Three protons and five neutrons in the 0f7/2 shell with a schematic force: bounds on the lowest I = 3, T = 1 level

Three protons and five neutrons occupy one j = 7/2 orbit, a finite basis of 16 states. In MeV,
H = −2 n₀ − 3 n₁ + n₃ + n₄ − 2 n₆ − n₇,
where n_J counts the pairs of angular momentum J = 0, …, 7 (isospin 1 for even J, 0 for odd). Bound E, the lowest of the 21 levels with total spin I = 3 and isospin T = 1.

Bounds are rounded outwards (lower ones down, upper ones up), and the certificate's collected terms down. Gaps and percentages come from the printed numbers.

⟨H⟩ depends only on the mean n_J ≥ 0, so minimizing it under any conditions that every state obeys bounds E from below. There are 8·7/2 = 28 pairs, so E ≥ 28·(−3) = −84. Written as a sum over pairs, T² fixes Y = n₀ + n₂ + n₄ + n₆ at T(T + 1)/2 + 3·8·6/8 = 19. Likewise I² fixes X = 2 n₁ + 6 n₂ + 12 n₃ + 20 n₄ + 30 n₅ + 42 n₆ + 56 n₇ at I(I + 1) + 8·6·j(j + 1) = 12 + 756 = 768. These sum rules give −65.00, at n₀ = 8/7, n₁ = 9 and n₆ = 125/7.

The square of the rank-k multipole operator (k = 2, …, 7) can't be negative. Recoupled into pairs, it is G_k = 8 + 2 Σ R_k(J) n_J ≥ 0, with R_k(J) = −8(−1)^J{7/2 7/2 J; 7/2 7/2 k} (a 6j symbol). The isovector one (k ≥ 1) is G′_k = 24 + 2 (Σ_(J even) − 3 Σ_(J odd)) R_k(J) n_J ≥ 0. The SO(5) quasi-spin Casimir gives n₀ = [(8 − v)(14 − v)/4 + t(t + 1) − 2]/8 at seniority v and reduced isospin t. State counting allows (v, t) = (2, 0), (4, 1), (6, 1) and (6, 0), with n₀ = 2, 5/4, 1/2 and 1/4, so 1/4 ≤ n₀ ≤ 2.

Of these 15 inequalities the minimum violates four. Each step imposes the violated one that raises the bound most. Only the closest runners-up are named, and bounds come from the unrounded minima.
1. G₃ = 8 − (462 n₀ + 286 n₁ + 22 n₂ − 186 n₃ − 202 n₄ + 6 n₅ + 238 n₆ − 98 n₇)/231 is −23.8 there. Imposing G₃ ≥ 0 gives E ≥ −31.03, at n₁ ≈ 6.07, n₄ ≈ 9.37, n₆ ≈ 9.63 and n₇ ≈ 2.93. In its place, G′₇ (which was −20) would give −46.14, G′₂ (which was −29) would give −56.00 and G′₄ (which was −5.3) would give −62.95.
2. G′₂ = 24 + (210 n₀ − 510 n₁ + 98 n₂ − 30 n₃ − 70 n₄ + 330 n₅ − 70 n₆ − 294 n₇)/105 is −26.4 there. Imposing G′₂ ≥ 0 gives E ≥ −27.44, at n₁ ≈ 2.14, n₂ ≈ 11.42, n₄ ≈ 0.335, n₆ ≈ 7.25 and n₇ ≈ 6.86. In its place, G′₇ (which was −5.7) would give −28.75, G₆ (which was −2.8) would give −29.89 and G₅ (which was −3.2) would give −30.49.
3. G′₁ = 24 − (126 n₀ − 354 n₁ + 102 n₂ − 234 n₃ + 46 n₄ − 18 n₅ − 42 n₆ + 294 n₇)/63 is −9.89 there. Imposing G′₁ ≥ 0 gives E ≥ −27.10, at n₁ ≈ 2.54, n₂ ≈ 9.43, n₄ ≈ 1.82, n₅ ≈ 0.672, n₆ ≈ 7.75 and n₇ ≈ 5.79. In its place, G₆ (which was −1.6) would give −27.11.
4. G₆ = 8 + (858 n₀ − 286 n₁ − 286 n₂ + 442 n₃ − 286 n₄ + 106 n₅ − 22 n₆ + 2 n₇)/429 is −1.4 there. Imposing G₆ ≥ 0 gives E ≥ −26.90, at n₀ ≈ 0.0567, n₁ ≈ 2.13, n₂ ≈ 9.91, n₃ ≈ 0.892, n₄ ≈ 0.919, n₆ ≈ 8.11 and n₇ ≈ 5.97. In its place, n₀ ≥ 1/4 would give −26.96.
5. G₄ = 8 + (1386 n₀ + 506 n₁ − 462 n₂ − 606 n₃ + 154 n₄ + 618 n₅ − 462 n₆ + 98 n₇)/693 is −2.08 there. Imposing G₄ ≥ 0 gives E ≥ −26.85, at n₀ ≈ 0.287, n₁ ≈ 2.30, n₂ ≈ 9.16, n₃ ≈ 0.489, n₄ ≈ 1.71, n₅ ≈ 0.329, n₆ ≈ 7.84 and n₇ ≈ 5.88. In its place, n₀ ≥ 1/4 would give −26.86.
Now all 15 hold. For a certificate, subtract the conditions with rounded multipliers, collect terms, and give all 28 pairs the lowest coefficient:
H ≥ H − 1.488 G₃ − 0.1912 G′₂ − 0.02555 G′₁ − 0.1828 G₆ − 0.02761 G₄ − 0.4685 (Y − 19) + 0.01316 (X − 768)
≥ −19.9947 − 0.2447 n₀ − 0.2446 n₁ − 0.2447 n₂ − 0.2447 n₃ − 0.2447 n₄ − 0.2446 n₅ − 0.2445 n₆ − 0.2445 n₇
≥ −19.9947 − 28·0.2447 ≥ −26.85.
Leaving out one group at a time, the linear program falls to −41.03 without the odd-rank G_k, to −29.19 without the G′_k and to −26.96 without the even-rank G_k, and can spare seniority.

Trial states in this sector bound E from above. One of greatest G₂, with n_J ≈ 0.85, 1.00, 5.85, 1.91, 4.77, 1.73, 7.53, 4.37, gives E ≤ −17.44. The best I = 3, T = 1 vector in 214 determinants (70 ms), with n_J ≈ 0.44, 2.39, 2.85, 1.91, 6.07, 2.54, 9.64, 2.16, gives E ≤ −21.51. The best vector's excess of 5.34 MeV over −26.85 comes from the certificate's terms (multiplier times value in the unrounded state), led by 1.488·1.65 for G₃ (46%), 0.1912·6.83 for G′₂ (24%), 0.02555·31.7 for G′₁ (15%), 0.1828·3.46 for G₆ (12%) and 0.02761·4.56 for G₄ (2%). The other 1% is rounding and smaller terms.

For O of the form a†a†a† (T1) or a†a†a (T2), the three-body terms of O†O + OO† ≥ 0 cancel, which leaves 37 matrix conditions on the n_J, of size ≤ 8. Step 5 violates 22, above all T2 at rank 9/2 and isospin 1/2. That one implies 105 n₀ − 11 n₁ − 28 n₂ + 112 n₃ + 4 n₄ + 80 n₅ + n₆ − 32 n₇ ≥ 0, where step 5 has −344, and this cut alone gives −26.07. With all 37, a minimum (uncertified) has n_J ≈ 0.76, 2.38, 3.51, 1.75, 5.52, 1.88, 9.21, 2.99.
conditions | E ≥ | gap | time
sum rules | −65.00 | 995% | <1 ms
linear program | −26.85 | 122% | 2 ms
+ T1 | −25.83 | 99% | 30 ms
+ T2 | −22.81 | 30% | 60 ms
Gaps to the upper bound are shares of the 4.37 MeV of binding below −17.14, the mean energy of all T = 1 states. So −22.81 ≤ E ≤ −21.51 MeV, with the lower bound from the T2 row, whose own certificate isn't printed.

Nearby spins have these numbers of levels, two lower bounds and upper bound.
I | levels | linear program | + T1, T2 | E ≤
0 | 2 | −26.65 | −22.66 | −15.52
1 | 11 | −26.72 | −22.70 | −21.58
2 | 13 | −26.77 | −22.76 | −20.33
3 | 21 | −26.85 | −22.81 | −21.51
4 | 20 | −26.95 | −22.87 | −21.18
5 | 23 | −27.07 | −22.94 | −21.54
6 | 20 | −27.22 | −23.02 | −21.82
7 | 20 | −27.39 | −23.12 | −21.82
A further trial vector, of unrestricted spin, puts the lowest T = 1 level at or below −23.61. Run on all 16 possible spins, listed or not, the linear program excludes none. Adding T1 and T2 leaves 11 ≤ I ≤ 15, the least bound among the rest being −23.50 at I = 10.